Weighted clusters for a compass-type model on the diamond-decorated honeycomb lattice, K = (1, 1, 1)

Spins 1/2 with Pauli matrices σ = (X, Y, Z) sit on the infinite honeycomb lattice with every bond replaced by a bonded pair of sites, each joined to both its ends. Its 2D cell has eight sites (A1, A2, B1 to B6), and B4(1,0) is B4 shifted by (1,0) cells. Each cell's 15 bonds form three symmetry classes:
class 1, K₁ = 1: x-bonds A1–B1, A1–B3, A1–B6, A2–B2, A2–B4(1,0), A2–B5(0,1) (making three-arm stars)
class 2, K₂ = 1: y-bonds A1–B2, A1–B4, A1–B5, A2–B1(0,1), A2–B3(1,0), A2–B6 (making three-arm stars)
class 3, K₃ = 1: x-bonds B1–B5, B2–B6, B3–B4 (making dimers)
H = Σ K σᵞᵢσᵞⱼ counts each bond once. Here γ is the bond's own axis. Bound the ground-state energy per site, e.

Bounds are rounded outwards (lower ones down, upper ones up). Gaps and percentages come from the printed numbers.

Let k₁, k₂, k₃ be the means of ⟨σᵞσᵞ⟩ over each class. Then e = 0.75 k₁ + 0.75 k₂ + 0.375 k₃. A site's half of its bonds splits by axis into anticommuting sums, with norms (1.5, 1.5) at A1 and (1, 0.5) at B1. Their squares add, so e ≥ −(1/4)√(1.5² + 1.5²) − (3/4)√(1² + 0.5²) ≥ −1.3689.

Any state bounds e from above. These repeat a unit along the given cell vectors, perhaps with commuting or disjoint gates on top, so that interval arithmetic can evaluate them on the infinite lattice.
optimized unit | repeated by | e ≤
eight unentangled spins | (1,0) (0,1) | −1.125 + 10⁻⁶
eight spins with 15 commuting gates exp(−iθSᶻSᶻ), one a bond, in local axes | (1,0) (0,1) | −1.2012
one 16-site cluster | (1,0) (1,−2) | −1.1830
one 16-site and one 8-site cluster joined by three 4-site and one 3-site gate | (1,0) (1,−3) | −1.2036

For Anderson's cluster bound, spread one cell's total couplings, 6 for k₁, 6 for k₂ and 3 for k₃, over the matching terms in a cluster, to make an operator W. Averaged over its symmetry copies, ⟨W⟩ = 8e in the ground state, so e ≥ λ/8 for its lowest eigenvalue λ. The weights can be tuned, and other terms added with weights that cancel over equivalent places, since neither changes that average. These are six of 40 clusters tried with tuned weights, each the best trade-off of bound and simplicity in its size range, except III, picked as a weaker contrast:
I, A1 with four of its six neighbours: A1, B2, B4, B3, B6
II, A1 with five of its six neighbours and one further site: A1, B1, B2, B4, B3, B6, A2(0,−1)
III, a class-3 bond with its two neighbours and four further sites: B1, B5, A1, A2(0,−1), B3, B6, B2(0,−1), B4(1,−1)
IV, A1 with its six neighbours and two further sites: A1, B1, B5, B2, B4, B3, B6, A2, A2(−1,0)
V, A1 with its six neighbours and three further sites: A1, B1, B3, B6, B2, B4, B5, A2, A2(−1,0), A2(0,−1)
VI, A1 with its six neighbours and five further sites: A1, B1, B5, B2, B4, B3, B6, A2(0,−1), A2, A2(−1,0), B2(0,−1), B4(1,−1)

The table has certified lower bounds on e, with the number of free weights in brackets. The gap is from a row's best bound to the best trial state's energy, relative to that energy's magnitude, 1.2036.
cluster | sites | bonds by class | equal weights | tuned weights | added pair terms | added four-site terms | gap | seconds
I | 5 | 2+2+2 | −1.2877 | none free | none free | none free | 7.0% | <0.1
II | 7 | 3+3+2 | −1.3079 | −1.2549 (2) | −1.2433 (12) | −1.2422 (51) | 3.2% | 0.4
III | 8 | 6+2+1 | −1.2928 | −1.2865 (1) | −1.2647 (6) | −1.2647 (12) | 5.1% | 0.4
IV | 9 | 5+5+3 | −1.2369 | −1.2128 (5) | −1.2052 (33) | not run | 0.13% | 0.9
V | 10 | 6+6+3 | −1.2358 | −1.2108 (2) | −1.2052 (6) | not run | 0.13% | 0.3
VI | 12 | 8+6+3 | −1.2483 | −1.2096 (8) | −1.2042 (66) | not run | 0.050% | 23
On VI, tuned weights close 87% of the gap from −1.2483 and added pair terms 12%. The 7 sites of II beat the 8 of III by 0.0225.

Number the sites of V from 1 to 10. Each row's terms share its weight evenly.
for | terms | equal weight | mean in a ground state of that W | tuned weight
k₁ | 1–2, 1–3, 1–4 | 3 | −0.824 | 6
k₁ | 5–8, 6–9, 7–10 | 3 | −0.897 | 0
k₂ | 1–5, 1–6, 1–7 | 3 | −0.289 | 4
k₂ | 2–10, 3–9, 4–8 | 3 | −0.389 | 2
k₃ | 2–7, 3–6, 4–5 | 3 | −0.897 | 3
Equal weights let k₂ be −0.389 on 2–10 but −0.289 on the equivalent 1–5. Tuning gives these two terms the weights 0.67 and 1.3, and both means become −0.267 in a mixture of the tuned W's lowest states. With these rounded weights, interval Cholesky factorization proves W ≥ −9.6859, so e ≥ −1.2108.

That optimum still tells apart operators that the lattice makes equivalent. Added terms equalize the set below, the best of up to four tried, using one of the four further free weights.
added terms | mean beforehand | weight
Z₁Z₅, Z₁Z₆, Z₁Z₇ | 0.183 | −1.2
Z₄Z₈, Z₃Z₉, Z₂Z₁₀ | 0.260 | 1.2
The five earlier weights are now 5.4, 0.6, 3, 3, 3. With this rounding, W ≥ −9.6425, so e ≥ −1.2054, a gain of 0.0054. The table's −1.2052 comes from a separate certificate, with all six free weights tuned to seven decimals.

The best lower bound is the table's entry for VI with added pair terms, whose certificate isn't printed. So −1.2042 ≤ e ≤ −1.2036. Diagonalizing 16 sites with periods (1,0) (1,−2) gives an uncertified −1.2042.

Retuning cluster V, without added terms, at other values of K₂ gives these bounds, beside its uncertified means:
K₂ | e ≥ | k₁ | k₂ | k₃
0.25 | −1.1298 | −0.99 | −0.05 | −1.00
0.5 | −1.1443 | −0.98 | −0.11 | −0.99
0.75 | −1.1701 | −0.95 | −0.17 | −0.97
1.25 | −1.2738 | −0.78 | −0.42 | −0.80
1.5 | −1.3696 | −0.61 | −0.61 | −0.62
2 | −1.6501 | −0.34 | −0.85 | −0.34
Used as a trial state at another K₂, the original ground state has energy e + (0.75 k₂)(K₂ − 1), which can't be below that row's bound. Since e ≤ −1.2036, K₂ = 1.25 gives k₂ ≥ (−1.2738 + 1.2036)/0.1875 ≥ −0.375 and K₂ = 0.75 gives k₂ ≤ (−1.1701 + 1.2036)/(−0.1875) ≤ −0.178.